Si–H stretches of silanethiol with 2 quanta

In silanethiol (SMILES [SiH3]S), take 3 Si–H bonds that share their Si atom, namely those of the SiH₃ group, and no other motion. With Δrᵢ a bond's extension and Morse parameters a = (1.46, 1.48, 1.48) Å⁻¹, let xᵢ = aᵢΔrᵢ ∈ ℝ, pᵢ = −i∂/∂xᵢ and yᵢ = 1 − exp(−xᵢ). Masses, angles and B3LYP/def2-SVP force constants, rounded, give in cm⁻¹

H = 36.9p₁² + 38(p₂² + p₃²) − 0.88(p₁p₂ + p₁p₃) − 0.84p₂p₃ + 34400y₁² + 32600(y₂² + y₃²) + 600(y₁y₂ + y₁y₃) + 740y₂y₃.

With eigenvalues E₀ ≤ E₁ ≤ … counted by multiplicity, enclose the cluster E₄ to E₉, in which the bonds share 2 quanta. All claims are about this model, not about experiment.

Bounds, including derived ones and the highest Ritz value, are rounded outwards (lower ones down, upper ones up), and the fraction paid for each cross term is rounded up. Percentages come from the printed numbers.

Uncoupled, the Morse levels are 2253.318(v + ½) − 36.9(v + ½)² for bond 1 and 2226.028(v + ½) − 38(v + ½)² for bonds 2, 3. In products of those states the cluster's diagonal energies are 7611.6 for |200⟩; 7656.7 for |110⟩, |101⟩; 7550.6 for |020⟩, |002⟩; 7627.5 for |011⟩. Moving one quantum gives elements such as ⟨200|H|110⟩ = −4.1, ⟨110|H|101⟩ = 0.3, ⟨110|H|011⟩ = −3.0 and ⟨020|H|011⟩ = 0.4; for harmonic bonds 1 and 2 with a single quantum it would be −0.44·29.90 + 300/29.90 = −3.1, where 29.90 is the geometric mean of √(34400/36.9) and √(32600/38). The eigenvalues of this block are the usual local-mode estimate, and are not bounds.

To count levels, pay for each cross term out of its two squares (2|ab| ≤ a² + b²). That leaves 0.976 of the pᵢ² terms and (0.982, 0.979, 0.979) of the yᵢ² terms, so H is at least a sum of Morse oscillators with levels 2205.988(v + ½) − 36.0144(v + ½)² for bond 1 and 2175.940(v + ½) − 37.088(v + ½)² for bonds 2, 3. It gives E₄ ≥ 7380.7, which is 169 too low. But it has just 10 states with at most 2 quanta, and the lowest of the others, |003⟩, proves E₁₀ ≥ 9334.1.

That is 1675 above the highest Ritz value in those 10 products, 7658.63, so Temple's inequality, with that Ritz vector's variance, gives E₉ ≥ 7655.91. For the other levels it would divide by spacings inside the cluster. Lehmann's method needs only the outer gap: if (H − λ)(H − 9334.1) is negative on a j-dimensional space, then E_(10−j) > λ. The table gives the distance between Lehmann's and Ritz's bounds before rounding (but with their floating-point margins), for three levels and for the widest in the cluster, which is also given relative to the cluster's spread of 108.

quanta in the basis | functions | E₀ | E₄ | E₉ | widest | widest/spread | time
≤ 2 | 10 | 0.019 | 2.2 | 2.7 | 2.8 | 2.6% | 50 ms
≤ 4 | 35 | 9.5×10⁻⁵ | 0.21 | 0.25 | 0.27 | 0.25% | 60 ms
≤ 6 | 84 | 1.0×10⁻⁶ | 0.0020 | 0.0020 | 0.0022 | 0.0020% | 100 ms
≤ 8 | 165 | 8.8×10⁻⁸ | 3.9×10⁻⁵ | 2.9×10⁻⁵ | 3.9×10⁻⁵ | 3.6×10⁻⁵% | 500 ms

The best enclosures are 3324.63044 ≤ E₀ ≤ 3324.63045 and the following. The last column is the Ritz state's weight on products with all quanta in one bond, uncertified.

level | enclosure | block's eigenvalue | which is | weight
E₄ | [7549.50718, 7549.50722] | 7550.434 | too high | 1.00
E₅ | [7549.52094, 7549.52099] | 7550.451 | too high | 1.00
E₆ | [7609.91546, 7609.91550] | 7610.854 | too high | 0.98
E₇ | [7625.96224, 7625.96229] | 7626.918 | too high | 0.003
E₈ | [7655.74417, 7655.74421] | 7656.511 | too high | 0.002
E₉ | [7657.53960, 7657.53964] | 7658.425 | too high | 0.02

The same calculation encloses the lower clusters. The lowest 3 levels of a cluster span [30.501, 30.502] with 1 quantum and [60.408, 60.409] with 2. So for these Si–H bonds the span provably grows from 1 to 2 quanta.

Gaps and ratios use the printed bounds unless stated. Intermediate decimals and uncertified values are each rounded from full precision.